Building the Kantorovich potential of five electrons on 10 sites of a Lieb lattice

A finite lattice model has five electrons, at most one per site. The sites are A (2,0), B (2,1), C (0,2), D (1,2), E (2,2), F (0,3), G (2,3), H (2,4), J (2,5), K (2,6):

      A
      B
  C D E
  F   G
      H
      J
      K

The Coulomb pair energy 36/r is rounded to w = 36, 25, 18, 16, 13, 12, 11, 10, 9, 9, 8, 7, 6 at squared distances r² = 1, 2, 4, 5, 8, 9, 10, 13, 16, 17, 20, 25, 36. The mean occupations are ρ = A 0.2, B 0.2, C 0.7, D 0.8, E 0.6, F 0.4, G 0.8, H 0.7, J 0.4, K 0.2. A plan is a mixture of configurations (lists of occupied sites) with these means, and V is the least mean repulsion of any plan. No quantum state with these occupations has less.

The pair energies are
   B  C  D  E  F  G  H  J  K
A 36 13 16 18 10 12  9  7  6
B    16 25 36 13 18 12  9  7
C       36 18 36 16 13 10  8
D          36 25 25 16 11  9
E             16 36 18 12  9
F                18 16 13 10
G                   36 18 12
H                      36 18
J                         36

Given any potential u on the sites, call a configuration's repulsion minus its sum of u its net energy. If c is the lowest of the 252 net energies, averaging gives V ≥ c + Σ u_i ρ_i. Start from the Hartree potential Σ_{j≠i} w_ij ρ_j, rounded: u = A 64, B 93, C 87, D 102, E 107, F 92, G 101, H 90, J 78, K 61. The lowest is BDFGJ, with c = 175 − 93 − 102 − 92 − 101 − 78 = −291, so V ≥ −291 + 462.1 = 171.1.

If every lowest configuration has at most k electrons in a set S, but ρ(S) > k, raising u on S by δ gains δ(ρ(S) − k), until a fuller configuration ties. Each step scans many sets for an S with a large gain. It lists the configurations that are lowest, then one that ties with them soonest and its present net energy.
1. S = CDGH has ρ = 3 but gets 2 from BDFGJ. BCDGJ has 3 there, at 184 − 93 − 87 − 102 − 101 − 78 = −277, so δ = 14. Now u = (64, 93, 101, 116, 107, 92, 115, 104, 78, 61), c = −319, V ≥ 185.1.
2. S = CDEFGHJ has ρ = 4.4 but gets 4 from BCDGJ, BDFGJ. CDEHJ has 5 there, at 206 − 101 − 116 − 107 − 104 − 78 = −300, so δ = 19. Now u = (64, 93, 120, 135, 126, 111, 134, 123, 97, 61), c = −395, V ≥ 192.7.
3. S = AK has ρ = 0.4 but gets none from BCDGJ, BDFGJ, CDEHJ, CEFGJ. ACDGJ has 1 there, at 164 − 64 − 120 − 135 − 134 − 97 = −386, so δ = 9. Now u = (73, 93, 120, 135, 126, 111, 134, 123, 97, 70), c = −395, V ≥ 196.3.
4. S = ABEGHK has ρ = 2.7 but gets 2 from ACDGJ, ADFGJ, BCDGJ, BDFGJ, CDEHJ, CEFGJ. ACDGH has 3 there, at 192 − 73 − 120 − 135 − 134 − 123 = −393, so δ = 2. Now u = (75, 95, 120, 135, 128, 111, 136, 125, 97, 72), c = −399, V ≥ 197.7.
5. S = BEGH has ρ = 2.3 but gets at most 2 from ACDGH, ACDGJ, ADFGH, ADFGJ, BCDGJ, BDFGJ, CDEHJ, CDEHK, CDGHK, CEFGJ. BCDGH has 3 there, at 213 − 95 − 120 − 135 − 136 − 125 = −398, so δ = 1. Now u = (75, 96, 120, 135, 129, 111, 137, 126, 97, 72), c = −401, V ≥ 198.
6. S = DEG has ρ = 2.2 but gets 2 from ACDGH, ADFGH, BCDGH, BCDGJ, BDFGH, BDFGJ, CDEHJ, CDEHK, CDGHK, CEFGJ. CDEGJ has 3 there, at 218 − 120 − 135 − 129 − 137 − 97 = −400, so δ = 1. Now u = (75, 96, 120, 136, 130, 111, 138, 126, 97, 72), c = −403, V ≥ 198.2.
7. S = EGH has ρ = 2.1 but gets at most 2 from ACDGH, ADFGH, BCDGH, BCDGJ, BDFGH, BDFGJ, CDEGJ, CDEHJ, CDEHK, CDGHK, CEFGJ. CEFGH has 3 there, at 223 − 120 − 130 − 111 − 138 − 126 = −402, so δ = 1. Now u = (75, 96, 120, 136, 131, 111, 139, 127, 97, 72), c = −405, V ≥ 198.3.

The lowest configurations can now be mixed into ρ, and such a plan attains the bound:
probability | configuration | repulsion | sum of u
0.2 | ADFGH | 16 + 10 + 12 + 9 + 25 + 25 + 16 + 18 + 16 + 36 = 183 | 588
0.2 | CDEGJ | 36 + 18 + 16 + 10 + 36 + 25 + 11 + 36 + 12 + 18 = 218 | 623
0.1 | BCDGH | 16 + 25 + 18 + 12 + 36 + 16 + 13 + 25 + 16 + 36 = 213 | 618
0.1 | BDFGH | 25 + 13 + 18 + 12 + 25 + 25 + 16 + 18 + 16 + 36 = 204 | 609
0.1 | CDEHJ | 36 + 18 + 13 + 10 + 36 + 16 + 11 + 18 + 12 + 36 = 206 | 611
0.1 | CDEHK | 36 + 18 + 13 + 8 + 36 + 16 + 9 + 18 + 9 + 18 = 181 | 586
0.1 | CEFGJ | 18 + 36 + 16 + 10 + 16 + 36 + 12 + 18 + 13 + 18 = 193 | 598
0.1 | CEGHK | 18 + 16 + 13 + 8 + 36 + 18 + 9 + 36 + 12 + 18 = 184 | 589
Hence V = 0.2·183 + 0.2·218 + 0.1·213 + 0.1·204 + 0.1·206 + 0.1·181 + 0.1·193 + 0.1·184 = 198.3, which is 32.95 below the mean field, Σ_{i<j} w_ij ρ_i ρ_j = 231.25. Relative to that 32.95, the gap was 83% initially, 17% after step 2, 1.8% after step 4 and 0.30% after step 6.